The order of the low levels of LiH₅⁶⁺ (triangle with its midpoints, R = 1.5 bohr)

Two electrons move in the continuum around fixed nuclei: H(1), H(2) and H(3) form an equilateral triangle of side 2R, and Li, H(4) and H(5) are the midpoints of the sides opposite them, in that order, where R = 1.5. In atomic units Ĥ = h₁ + h₂ + 1/r₁₂, with h = −∇²/2 − 1/r_H(1) − 1/r_H(2) − 1/r_H(3) − 3/r_Li − 1/r_H(4) − 1/r_H(5). Energies omit the nuclear repulsion, 5·1/1.5 + 4·3/1.5 + 2·1/2.598 + 3/2.598 + 3·1/3 ≈ 14.258. The point group is C2v, with H(1) at (0, 0, 1.95), H(2) at (0, 1.50, −0.65), Li at (0, 0, −0.65) and H(4) at (0, −0.75, 0.65) and the others placed by symmetry. Levels are numbered 1¹A₁, 2¹A₁, … in each sector. How much of their order can be proved?

Bounds are rounded outwards (lower ones down, upper ones up). Gaps come from the printed numbers.

The states of h below −1.48 are counted by the eigenvalues above 1 of its Birman–Schwinger kernel. Expanding that in 1710 Sturmians, with a bound on the rest, shows that eigenvalue number 29 is at most 0.979, so there are only 28: 12×a₁ + 7×b₂ + 6×b₁ + 3×a₂. Gaussian orbitals |i⟩ approximate those, and 3×b₁ + 6×a₁ + 3×b₂ + a₂ more allow for correlation. Bounds on their residuals prove h ≥ Σ eᵢ|i⟩⟨i| − 1.48(1 − P), where P projects on all 41. These are the main ones used below, with their radius about the centre of charge, their mean inverse distance from each kind of centre (which shows where they sit) and their e:

orbital | √⟨r²⟩ | ⟨1/r_H(1)⟩ | ⟨1/r_H(2)⟩ | ⟨1/r_Li⟩ | ⟨1/r_H(4)⟩ | e
1a₁ | 0.836 | 0.39 | 0.67 | 2.96 | 0.69 | −7.580
2a₁ | 1.21 | 0.69 | 0.54 | 0.91 | 1.11 | −4.758
1b₂ | 1.41 | 0.43 | 0.81 | 0.85 | 0.80 | −4.419
1b₁ | 1.41 | 0.42 | 0.56 | 0.91 | 0.64 | −3.748
3a₁ | 1.8 | 0.39 | 0.85 | 0.86 | 0.55 | −3.675
4a₁ | 1.9 | 1.02 | 0.45 | 0.68 | 0.67 | −3.310
2b₂ | 1.7 | 0.53 | 0.63 | 0.65 | 0.88 | −3.232
5a₁ | 2.0 | 0.46 | 0.56 | 0.70 | 0.52 | −2.774
2b₁ | 1.9 | 0.53 | 0.44 | 0.60 | 0.59 | −2.692
1a₂ | 2.0 | 0.38 | 0.54 | 0.58 | 0.54 | −2.637

Without repulsion a configuration has its bare energy, the sum of its e. A state with an electron outside P is only known to lie above −7.580 − 1.48 = −9.060, a ceiling on every bound from these orbitals. Bazley's projection restores part of the repulsion: by Cauchy–Schwarz, 1/r₁₂ is at least the operator that is (Q r₁₂ Q)⁻¹ on a set Q of configurations and 0 elsewhere, so that replacement lowers every level. Here Q holds all 1681 products, and the true Ĥ in the same space gives upper bounds (30 s). Each gap is relative to the level's distance below the one-electron ion at −7.579.

level | leading configuration (uncertified) | its bare energy | lower | upper | gap
1¹A₁ | (1a₁)² 96% | −7.580 − 7.580 = −15.160 | −13.600 | −13.459 | 2.4%
1³A₁ | 1a₁ 2a₁ 98% | −7.580 − 4.758 = −12.338 | −11.656 | −11.646 | 0.25%
2¹A₁ | 1a₁ 2a₁ 93% | −7.580 − 4.758 = −12.338 | −11.528 | −11.483 | 1.2%
1³B₂ | 1a₁ 1b₂ 98% | −7.580 − 4.419 = −11.999 | −11.277 | −11.260 | 0.46%
1¹B₂ | 1a₁ 1b₂ 96% | −7.580 − 4.419 = −11.999 | −11.196 | −11.161 | 0.98%
2³A₁ | 1a₁ 3a₁ 95% | −7.580 − 3.675 = −11.255 | −10.615 | −10.599 | 0.53%
1³B₁ | 1a₁ 1b₁ 97% | −7.580 − 3.748 = −11.328 | −10.586 | −10.571 | 0.50%
3¹A₁ | 1a₁ 3a₁ 89% | −7.580 − 3.675 = −11.255 | −10.539 | −10.494 | 1.5%
1¹B₁ | 1a₁ 1b₁ 93% | −7.580 − 3.748 = −11.328 | −10.506 | −10.475 | 1.1%
3³A₁ | 1a₁ 4a₁ 91% | −7.580 − 3.310 = −10.890 | −10.315 | −10.298 | 0.63%
4¹A₁ | 1a₁ 4a₁ 86% | −7.580 − 3.310 = −10.890 | −10.256 | −10.222 | 1.3%
2³B₂ | 1a₁ 2b₂ 98% | −7.580 − 3.232 = −10.812 | −10.218 | −10.204 | 0.53%
2¹B₂ | 1a₁ 2b₂ 96% | −7.580 − 3.232 = −10.812 | −10.201 | −10.180 | 0.81%
4³A₁ | 1a₁ 5a₁ 96% | −7.580 − 2.774 = −10.354 | −9.787 | −9.769 | 0.82%
5¹A₁ | 1a₁ 5a₁ 91% | −7.580 − 2.774 = −10.354 | −9.752 | −9.718 | 1.6%
2³B₁ | 1a₁ 2b₁ 95% | −7.580 − 2.692 = −10.272 | −9.735 | −9.720 | 0.70%
2¹B₁ | 1a₁ 2b₁ 91% | −7.580 − 2.692 = −10.272 | −9.713 | −9.689 | 1.1%
1³A₂ | 1a₁ 1a₂ 97% | −7.580 − 2.637 = −10.217 | −9.683 | −9.671 | 0.57%
1¹A₂ | 1a₁ 1a₂ 97% | −7.580 − 2.637 = −10.217 | −9.679 | −9.666 | 0.62%

The same calculation puts every other level at −9.605 or above, so exactly 10·1 + 9·3 = 37 states lie lower, counting each level's spin and spatial degeneracy. The proved order is 1¹A₁ < 1³A₁ < 2¹A₁ < 1³B₂ < 1¹B₂ < 2³A₁ < 1³B₁ < {3¹A₁, 1¹B₁} < 3³A₁ < 4¹A₁ < 2³B₂ < 2¹B₂ < 4³A₁ < {5¹A₁, 2³B₁} < 2¹B₁ < {1³A₂, 1¹A₂}, with overlapping enclosures in braces. Repulsion puts 2³A₁ below 1¹B₁, although 1a₁ 3a₁ starts 0.073 above 1a₁ 1b₁.

Separate Temple–Lehmann bounds with correlated Gaussians, listed only where they beat Bazley's and at least halve the gap, narrow 1¹A₁ to [−13.4699194, −13.4698905], 1³A₁ to [−11.647432, −11.647137], 2¹A₁ to [−11.4909, −11.4878], 1³B₂ to [−11.261855, −11.261577] and 3¹A₁ to [−10.512, −10.501].

Where one configuration makes up at least half of both a triplet and a singlet of the same symmetry, the best of these enclosures test Hund's rule. The means are those of the pure configuration in each spin:

configuration | levels | ⟨r₁₂⟩ | ⟨1/r₁₂⟩ | singlet − triplet | lower level
1a₁ 2a₁ | 1³A₁, 2¹A₁ | 1.60, 1.49 | 0.718, 0.910 | [0.156237, 0.159632] | triplet
1a₁ 1b₂ | 1³B₂, 1¹B₂ | 1.51, 1.39 | 0.765, 0.906 | [0.065577, 0.100855] | triplet
1a₁ 3a₁ | 2³A₁, 3¹A₁ | 1.68, 1.64 | 0.684, 0.817 | [0.087, 0.114] | triplet
1a₁ 1b₁ | 1³B₁, 1¹B₁ | 1.48, 1.36 | 0.798, 0.953 | [0.065, 0.111] | triplet
1a₁ 4a₁ | 3³A₁, 4¹A₁ | 2.08, 2.02 | 0.608, 0.704 | [0.042, 0.093] | triplet
1a₁ 2b₂ | 2³B₂, 2¹B₂ | 1.84, 1.82 | 0.625, 0.662 | [0.003, 0.038] | triplet
1a₁ 5a₁ | 4³A₁, 5¹A₁ | 1.96, 1.95 | 0.603, 0.669 | [0.017, 0.069] | triplet
1a₁ 2b₁ | 2³B₁, 2¹B₁ | 2.08, 2.06 | 0.573, 0.612 | [0.007, 0.046] | triplet
1a₁ 1a₂ | 1³A₂, 1¹A₂ | 2.00, 2.00 | 0.571, 0.584 | [−0.008, 0.017] | undecided